A donor with mass ratio 2 in a magnetic field of 1.5, m = −1: finding a lower bound with a short, complete proof

An electron moves at distance r from a charge 1 fixed at the origin, and at distance ρ from the z axis. Its mass is 2 along z and 1 across, so throughout, the z terms of ∇² and of products of gradients are divided by 2. A magnetic field of strength 1.5 is parallel to z. In the symmetric gauge, and with spin left out, it adds 1.5²/8 times the squared distance from the axis, and 1.5/2 times the angular momentum about it. E is the lowest level with angular momentum −1 about the z axis. In the crystal's effective atomic units
  H = −∇²/2 + V, with V = −1/r − 3/4 + 9ρ²/32.
A large variational calculation gives a computed E, which guides the searches but is not used in the proofs. The task is to prove a lower bound without a basis set, and to find an upper bound.

The configurations are 0 ≤ ρ ≤ r. The lowest state is unique and has no nodes beyond those that its symmetry forces, so it is χ times a function of r and ρ, where χ = x − iy. As ∇²χ = 0, ∇²(χf) = χΔf, where Δf = ∇²f + 2∇χ·∇f/χ. Then
  |∇r|² = 1/2 + ρ²/(2r²), |∇ρ|² = 1, ∇r·∇ρ = ρ/r, Δr = 4/r − ρ²/(2r³), Δρ = 3/ρ.

The local energy of φ = χ exp(−S) is
  W = Hφ/φ = V + ΔS/2 − |∇S|²/2.
For any state ψ of this form, integration by parts gives ⟨ψ|H − W|ψ⟩ = ∫|∇ψ − ψ∇φ/φ|²/2 ≥ 0, so E ≥ inf W (Barta's inequality). Here S must be finite inside the region. It may have cusps, but no kink across a surface, which would add a delta function to W. To be checked by hand, the proof must be short, so allow at most 25 terms in the numerator of W minus a constant, as one fraction in r and ρ. Limits are for ε → 0⁺. Proved bounds are rounded outwards, the window comes from the printed bounds, and its percentage is rounded up.

A beam search adds simple terms to S one at a time, within that limit, with constants sized from the variational calculation. At each step it keeps up to three forms of S, judged by their gap to the computed E and the length of the numerator, and in all it tries about 110. The steps below retrace the start of the winning form, and show in hindsight that all but the last fall short of the final bound. Each new term is compared with others that are picked afterwards, from those that do clearly worse, or from the best few of those that are too long for the search.

Start with S = αr, for which
  W = (2α − 1)/r − αρ²/(4r³) − α²/4 − 3/4 − α²ρ²/(4r²) + 9ρ²/32.
A search over simple configurations finds one that bounds inf W from above.
  At r = 1/ε, ρ = 0 (far away, along the axis), W tends to W₁ = −α²/4 − 3/4.
So inf W ≤ W₁ = −3/4 − α²/4. Whatever the coefficients, that is at most −0.75.

Some candidates for a term βf, with all the coefficients optimized (computed):
  f | terms in the numerator | best β | inf W
  ρ² | 6 | 0.29 | 0.00
  ln(5 + ρ²) | 13 | 1.0 | −0.14
  r²/(1 + r) | 14 | −0.25 | −0.81
  ρ²/(2 + r²) | 27 | no gain (meaning under about 1% of what is left to gain)
  r²/(2 + r²) | 21 | no gain
Another candidate within the limit, rρ²/(1 + r), does better at this step. But the winning form has f = ρ², for which Δf = 8, so that S = αr + βρ² and
  W = (2α − 1)/r − αρ²/(4r³) − α²/4 + 4β − 3/4 − α²ρ²/(4r²) − 2αβρ²/r + (9 − 64β²)ρ²/32.
A search over simple configurations finds a few that bound inf W from above.
  At r = ε, ρ = 0 (at the origin, along the axis), εW tends to C₁ = 2α − 1, which must not be negative.
  At r = 1.5, ρ = 1.5 (perpendicular to the axis), W is W₁ = −α²/2 − 3αβ − 9β²/2 + 7α/6 + 4β − 301/384.
So inf W ≤ W₁ + C₁/12 = −α²/2 − 3αβ − 9β²/2 + 4α/3 + 4β − 111/128 = 25/1152 − (3α + 9β − 4)²/18. Whatever the coefficients, that is at most 0.03.

Some candidates for a term γf, with all the coefficients optimized (computed):
  f | terms in the numerator | best γ | inf W
  ρ²/(1 + r) | 20 | −0.48 | 0.102
  ln(2 + r²) | 14 | −0.12 | 0.019
  ln(1 + ρ) | 17 | no gain
  r² | 8 | no gain
  r²/(1 + r) | 14 | −0.15 | 0.011
  ρ⁴/(5 + r²) | 39 | 0.088 | 0.038
The winning form has f = ρ²/(1 + r), for which Δf = 8/(1 + r) − 8ρ²/(r(1 + r)²) + ρ⁴/(2r³(1 + r)²) + ρ⁴/(r²(1 + r)³) + ρ²/(1 + r)³, so that S = αr + βρ² + γρ²/(1 + r).
The winning form has one more term, ln(1 + r), which raises inf W to about 0.109 (computed). But no short proof is found beyond this step, so stop here.
This step's optimum has α ≈ 0.777, β ≈ 0.352 and γ ≈ −0.478. To leave room to round the coefficients, aim for E ≥ 0.1. No short proof of that is found, so settle for E ≥ 0.08. The best bound proved along the way is E ≥ 0.107, with S = 101r/100 + 31ρ²/100 − 43ρ²/(100(1 + r)) − 39 ln(1 + r)/100, but its proof is not short enough to check by hand.

Round the coefficients to fractions one at a time, optimizing the rest again. Repeat with larger denominators, and keep the shortest proof found. With S = 41r/50 + 17ρ²/50 − 12ρ²/(25(1 + r)),
  ∂S/∂r = 41/50 + 12ρ²/(25(1 + r)²) = (41 + 82r + 41r² + 24ρ²)/(50(1 + r)²)
  ∂S/∂ρ = 17ρ/25 − 24ρ/(25(1 + r)) = ρ(17r − 7)/(25(1 + r))
  ΔS = 82/(25r) − 41ρ²/(100r³) + 68/25 − 96/(25(1 + r)) + 96ρ²/(25r(1 + r)²) − 6ρ⁴/(25r³(1 + r)²) − 12ρ⁴/(25r²(1 + r)³) − 12ρ²/(25(1 + r)³)
Multiply W − 0.08 by D = 20000r³(1 + r)⁴, which is positive, one part at a time:
  D(V − 0.08) = −20000r² − 96600r³ − 186400r⁴ − 179600r⁵ + 5625r³ρ² − 86400r⁶ + 22500r⁴ρ² − 16600r⁷ + 33750r⁵ρ² + 22500r⁶ρ² + 5625r⁷ρ²
  DΔS/2 = 32800r² − 4100ρ² + 120000r³ − 16400rρ² + 190400r⁴ + 13800r²ρ² − 2400ρ⁴ + 179200r⁵ + 55600r³ρ² − 9600rρ⁴ + 103200r⁶ + 29500r⁴ρ² − 7200r²ρ⁴ + 27200r⁷
  D|∇S|²/2 = 2r(41 + 82r + 41r² + 24ρ²)²(r² + ρ²) + 16r²ρ²(1 + r)(17r − 7)(41 + 82r + 41r² + 24ρ²) + 16r³ρ²(1 + r)²(17r − 7)²
    = 3362r³ + 3362rρ² + 13448r⁴ + 8856r²ρ² + 20172r⁵ + 22268r³ρ² + 3936rρ⁴ + 13448r⁶ + 38760r⁴ρ² + 5184r²ρ⁴ + 3362r⁷ + 33954r⁵ρ² + 8928r³ρ⁴ + 1152rρ⁶ + 16592r⁶ρ² + 6528r⁴ρ⁴ + 4624r⁷ρ²
  N = D(W − 0.08) = 12800r² − 4100ρ² + 20038r³ − 19762rρ² − 9448r⁴ + 4944r²ρ² − 2400ρ⁴ − 20572r⁵ + 38957r³ρ² − 13536rρ⁴ + 3352r⁶ + 13240r⁴ρ² − 12384r²ρ⁴ + 7238r⁷ − 204r⁵ρ² − 8928r³ρ⁴ − 1152rρ⁶ + 5908r⁶ρ² − 6528r⁴ρ⁴ + 1001r⁷ρ²
W is lowest near r = 1.5, ρ = 1.5, so try simple squares, including some that are small there, along with factors that can't be negative in any configuration, and choose among them by linear programming:
  N = 5143r(2 − r²)²(r² − ρ²) + 330r²(5 − 3r²)² + 30r³ρ²(11 − 5r²)² + 2r²(25 + 12r²ρ² + 30r³ρ²)(3 − 2r)² + (4100 + 2400ρ² + 13536rρ² + 12384r²ρ² + 2093r⁵ + 10080r³ρ² + 1152rρ⁴ + 6528r⁴ρ²)(r² − ρ²) + 66r³ + 810rρ² + 252r⁴ + 2544r²ρ² + 1219r³ρ² + 382r⁶ + 640r⁴ρ² + 2r⁷ + 4r⁶ρ² + 11r⁷ρ²
In the final forms, every term is a product of squares and of factors that are nonnegative in the allowed ranges, so W ≥ 0.08 everywhere, and E ≥ 0.08.

For an upper bound, try ψ = χP exp(−S), with S = αr and P a polynomial. With the parameters optimized (computed), a constant polynomial gives 0.2585.
For one more term in it, eight candidates are tried. The best, and a few of those that do clearly worse, would give:
  ρ⁴: 0.2289
  r²: 0.1692
  r² − ρ²: 0.2566
  ρ²: 0.2067
Keep r².
The other seven are tried for the next term, and are listed in the same way:
  r: 0.1690
  r³: 0.1654
  ρ²: 0.1683
  ρ⁴: 0.1600
  r⁴: 0.1653
Keep ρ⁴.

Take S = 12r/5 and P = 6 + 15r² − ρ⁴. By the variational principle E ≤ ⟨WP² + |∇P|²/2⟩/⟨P²⟩, where ⟨X⟩ is the mean of X with weight |χ|² exp(−2S). Here
  W = V + ΔS/2 − |∇S|²/2 = 19/(5r) − 3ρ²/(5r³) − 219/100 − 36ρ²/(25r²) + 9ρ²/32
  P² = 36 + 180r² + 225r⁴ − 12ρ⁴ − 30r²ρ⁴ + ρ⁸
  |∇P|²/2 = 225r² + 225ρ² − 120ρ⁴ + 8ρ⁶
Averaged over directions with weight |χ|², ρ² → 4r²/5, ρ⁴ → 24r⁴/35, ρ⁶ → 64r⁶/105, ρ⁸ → 128r⁸/231 and ρ¹⁰ → 512r¹⁰/1001. The radial integral has the weight r⁴, with r from 0 to ∞. Every integrand is then a polynomial times an exponential, and ∫rⁿ exp(−kr) = n!/kⁿ⁺¹.
With the exact means, ⟨P²⟩ ≈ 741.34 and ⟨WP² + |∇P|²/2⟩ ≈ 119.48, which proves E ≤ 0.1612.

Together, 0.08 ≤ E ≤ 0.1612, a window of 0.0812. The continuum for this symmetry starts at 0.75, so the state is bound, and the window is at most 14% of its binding energy.